Eight spins with all-to-all anisotropic exchange: bounds from sums of squares

Eight spins ½ in a fully symmetric state have ferromagnetic couplings along x and antiferromagnetic ones along y, in a field (0, 0, 15). On the 9 states of S = 4, with [S_x, S_y] = iS_z,
H = −3 S_x² + 2 S_y² − 15 S_z.
Bound the lowest eigenvalue E.

Bounds are rounded outwards (lower ones down, upper ones up). Gaps and percentages come from the printed numbers, unless stated otherwise.

A coherent state along the unit vector n has ⟨S_x²⟩ = 14 n_x² + 2, so ⟨H⟩ = −42 n_x² + 28 n_y² − 60 n_z − 2. At n = (0.7, 0, √0.51), E ≤ −65.42. At the unrounded minimum the curvatures of ⟨H⟩/S are 10.29 and 35.00, so harmonic fluctuations would lower its −65.429 by (√35.00 − √10.29)²/4, to −67.263 (uncertified). With m the projection on the unrounded best n, the states m = 3 and 2 lie 22.6 and 41.9 above m = 4, and |⟨4|H|2⟩| ≈ 9.34. Mixing m ≥ 2 gives E ≤ −67.474 and m ≥ 0 gives E ≤ −68.261.

Berezin–Lieb. H is an integral over coherent-state projectors, which resolve the identity, of a function found by S_x → 5 n_x and S_x² → 5·5.5 n_x² − 2.5. So E is at least that function's minimum on the sphere. The function is −82.5 n_x² + 55 n_y² − 75 n_z + 2.5. Adding 82.5 (n² − 1) and completing squares, E ≥ 2.5 − 82.5 − 37.5²/82.5 ≥ −97.05.

Real squares. Adding 3 times the Casimir S_x² + S_y² + S_z² = 20 gives H + 60 = 5 S_y² + 3 S_z² − 15 S_z. Completing each square, E ≥ −60 − 7.5²/3 ≥ −78.75. Equality would need the sharp values S_y = 0 and S_z = 2.5, against ΔS_x ΔS_y ≥ |⟨S_z⟩|/2 = 1.25.

Complex squares are positive too, and bring in the commutators:
A = 0.05 S_x + 0.5 iS_y, A†A = 0.0025 S_x² + 0.25 S_y² − 0.025 S_z,
B = 3.05 S_z − 7.25, B†B = 9.3025 S_z² − 44.225 S_z + 52.5625.
With 3.05 times the Casimir,
H + 61 = 0.05 S_x² + 5.05 S_y² + 3.05 S_z² − 15 S_z = A†A/0.05 + B†B/3.05 + r S_y² − 7.25²/3.05,
where r = 5.05 − 0.5²/0.05 ≈ 0.050 > 0. So E ≥ −61 − 7.25²/3.05 ≥ −78.24.

Diagonalization gives E ≤ −70.08474, which is about 4.66 below the best coherent state's −65.429. Gaps are shares of that 4.66. The ground state's unrounded moments give ⟨A†A/0.05⟩ ≈ 1.4, ⟨B†B/3.05⟩ ≈ 6.7 and ⟨r S_y²⟩ ≈ 0.027. The harmonic estimate is too high by 61%. The best sums of squares of polynomials of degree d in the spin give these bounds, beside the (uncertified) moments of their dual solutions. Each row has its own certificate, which isn't printed, so d = 1 can beat the rounded squares above.
d | operators | E ≥ | gap | ⟨S_x²⟩ | ⟨S_y²⟩ | ⟨S_z²⟩ | ⟨S_z⟩ | time
1 | 4 | −78.21074 | 174% | 14.14 | 0.10 | 5.76 | 2.40 | 20 ms
2 | 9 | −70.11060 | 0.55% | 7.46 | 0.53 | 12.01 | 3.25 | 50 ms
3 | 16 | −70.08478 | 0.00086% | 7.39 | 0.53 | 12.07 | 3.26 | 0.1 s
exact | – | −70.08475 | – | 7.39 | 0.53 | 12.07 | 3.26 | –

For other spins, with the linear terms multiplied by S/4, the energy, that scale and each method's gap are below. The row S = 4 uses the figures above, and the others unrounded ones.
S | E ≤ | scale | Berezin–Lieb | real squares | d = 1 | d = 2
2 | −18.59 | 2.35 | 657% | 174% | 158% | ≤0.01%
4 | −70.08 | 4.66 | 579% | 186% | 174% | 0.55%
8 | −270.38 | 6.39 | 824% | 323% | 312% | 7.6%
16 | −1069.34 | 7.66 | 1384% | 609% | 599% | 25%